Which solvable potential comes closest to a harmonic trap with a Gaussian dimple?

In the continuum in three dimensions, H = −½∇² + V(r) (ħ = 1, unit mass), with V(r) = r²/2 − e^(−0.5r²). With n radial nodes, bound the levels (n = 0, ℓ = 1), (n = 1, ℓ = 0), (n = 1, ℓ = 1) and (n = 2, ℓ = 0) by pointwise comparison with solvable potentials. Errors, in brackets, are relative to the kinetic energy.

Bounds are rounded outwards (lower ones down, upper ones up). Errors and the gap come from the printed numbers.

Let U be V plus the centrifugal term. If U − W ≥ c everywhere, min–max puts each level above c plus W's level, and U − W ≤ c puts it below. Each c is proved in interval arithmetic, for rounded parameters. Only some of the forms tried are listed. On each side the last is the best, leaving aside any that barely improves on a simpler one. Errors are measured from the middle of the node count's interval.

For n = 0, ℓ = 1, U = r²/2 − e^(−0.5r²) + 1/r², and a validated node count gives 2.1169 < E < 2.1170, with a kinetic energy near 1.41.
- The pseudoharmonic form, W = ½[s(s − 1)/r² + b²r²], has the level ½[b(4n + 2s + 1)]. With s = 1.71 and b = 1: W = 0.60705/r² + 0.5r² and U − W ≥ −0.222, tightest at r ≈ 1.1. Adding ½[1·4.42] ≈ 2.210 gives E ≥ 1.98 (9.7%).
- The Pöschl–Teller form, W = ½[α²s(s − 1)/sinh²(αr) − α²b(b + 1) sech²(αr)], has the level ½[−α²(b − s − 2n)²] if b > s + 2n. With α = 0.28, s = 1.97 and b = 15.9: W = 0.07490728/sinh²(0.28r) − 10.533432 sech²(0.28r) and U − W ≥ 9.7093, tightest at r ≈ 0.86. Adding ½[−(0.28·13.93)²] ≈ −7.6066 gives E ≥ 2.102 (1.1%).
- Oscillator, with s = 2 and b = 1.16: W = 1/r² + 0.6728r² and U − W ≤ −0.7127, tightest at r ≈ 1.5. Adding ½[1.16·5] ≈ 2.9000 gives E ≤ 2.188 (5.0%).
- The trigonometric Rosen–Morse form, W = ½[s(s − 1)α²/sin²(αr) − bα cot(αr)], has the level ½[−b²/(2n + 2s)² + α²(n + s)²] inside a wall at π/α. With α = 0.81, s = 2.62 and b = 6.1: W = 1.39237542/sin²(0.81r) − 2.4705 cot(0.81r) and U − W ≤ 0.6025, tightest at r ≈ 0.86 and 1.9. Adding ½[2.1222² − (6.1/5.24)²] ≈ 1.5743 gives E ≤ 2.177 (4.3%).
- From above, the search found no gain from moving s away from 2 in the oscillator form.
The gap is 5.3%. This is how far the two best curves lie from U:
r | 0.57 | 0.93 | 1.4 | 1.9 | 2.5
probability inside r | 2% | 15% | 52% | 85% | 98%
Pöschl–Teller, below | 0.035 | 0.001 | 0.010 | 0.003 | 0.088
trigonometric Rosen–Morse, above | 0.264 | 0.004 | 0.030 | 0.0002 | 0.292

For n = 1, ℓ = 0, U = r²/2 − e^(−0.5r²), and a validated node count gives 3.1646 < E < 3.1647, with a kinetic energy near 1.86.
- Oscillator, with s = 1 and b = 1: W = 0.5r² and U − W ≥ −1, tightest at r = 0. Adding ½[1·7] ≈ 3.500 gives E ≥ 2.50 (36%).
- Pseudoharmonic, with s = 0.87 and b = 1: W = −0.05655/r² + 0.5r² and U − W ≥ −0.679, tightest at r ≈ 0.61. Adding ½[1·6.74] ≈ 3.370 gives E ≥ 2.69 (26%).
- Pöschl–Teller, with α = 0.27, s = 0.99 and b = 17.3: W = −0.000360855/sinh²(0.27r) − 11.5397055 sech²(0.27r) and U − W ≥ 10.5928, tightest at r ≈ 0.44 and 2.2. Adding ½[−(0.27·14.31)²] ≈ −7.4641 gives E ≥ 3.128 (2.0%).
- Trigonometric Rosen–Morse, with α = 0.89, s = 1.62 and b = 4.28: W = 0.39779262/sin²(0.89r) − 1.9046 cot(0.89r) and U − W ≤ 1.093, tightest at r ≈ 0.49 and 2.2. Adding ½[2.3318² − (4.28/5.24)²] ≈ 2.385 gives E ≤ 3.48 (17%).
- Oscillator, with s = 1 and b = 1.1: W = 0.605r² and U − W ≤ −0.537, tightest at r ≈ 1.8. Adding ½[1.1·7] ≈ 3.850 gives E ≤ 3.32 (8.4%).

For n = 1, ℓ = 1, U = r²/2 − e^(−0.5r²) + 1/r², and a validated node count gives 4.2354 < E < 4.2355, with a kinetic energy near 2.35.
- Pseudoharmonic, with s = 1.71 and b = 1: W = 0.60705/r² + 0.5r² and U − W ≥ −0.222, tightest at r ≈ 1.1. Adding ½[1·8.42] ≈ 4.210 gives E ≥ 3.98 (11%).
- Pöschl–Teller, with α = 0.21, s = 1.96 and b = 27: W = 0.04148928/sinh²(0.21r) − 16.6698 sech²(0.21r) and U − W ≥ 15.9077, tightest at r ≈ 0.78 and 2.5. Adding ½[−(0.21·23.04)²] ≈ −11.7051 gives E ≥ 4.202 (1.4%).
- Oscillator, with s = 2 and b = 1.06: W = 1/r² + 0.5618r² and U − W ≤ −0.382, tightest at r ≈ 2.0. Adding ½[1.06·9] ≈ 4.770 gives E ≤ 4.39 (6.6%).
- Trigonometric Rosen–Morse, with α = 0.7, s = 2.8 and b = 8.34: W = 1.2348/sin²(0.7r) − 2.919 cot(0.7r) and U − W ≤ 1.439, tightest at r ≈ 0.80 and 2.5. Adding ½[2.66² − (8.34/7.6)²] ≈ 2.936 gives E ≤ 4.38 (6.2%).

For n = 2, ℓ = 0, U = r²/2 − e^(−0.5r²), and a validated node count gives 5.2469 < E < 5.2470, with a kinetic energy near 2.83.
- Oscillator, with s = 1 and b = 1: W = 0.5r² and U − W ≥ −1, tightest at r = 0. Adding ½[1·11] ≈ 5.500 gives E ≥ 4.50 (26%).
- Pseudoharmonic, with s = 0.87 and b = 1: W = −0.05655/r² + 0.5r² and U − W ≥ −0.679, tightest at r ≈ 0.61. Adding ½[1·10.74] ≈ 5.370 gives E ≥ 4.69 (20%).
- Pöschl–Teller, with α = 0.19, s = 0.99 and b = 33.1: W = −0.000178695/sinh²(0.19r) − 20.3732155 sech²(0.19r) and U − W ≥ 19.4434, tightest at r ≈ 0.38 and 2.8. Adding ½[−(0.19·28.11)²] ≈ −14.2626 gives E ≥ 5.180 (2.4%).
- Trigonometric Rosen–Morse, with α = 0.74, s = 1.85 and b = 6.39: W = 0.4305505/sin²(0.74r) − 2.3643 cot(0.74r) and U − W ≤ 2.049, tightest at r ≈ 0.51 and 2.9. Adding ½[2.849² − (6.39/7.7)²] ≈ 3.714 gives E ≤ 5.77 (18%).
- Oscillator, with s = 1 and b = 1.03: W = 0.53045r² and U − W ≤ −0.231, tightest at r ≈ 2.4. Adding ½[1.03·11] ≈ 5.665 gives E ≤ 5.44 (6.8%).

By these comparisons, the step from (n = 0, ℓ = 1) up to (n = 1, ℓ = 0) is between 0.95 and 1.22, which proves their order.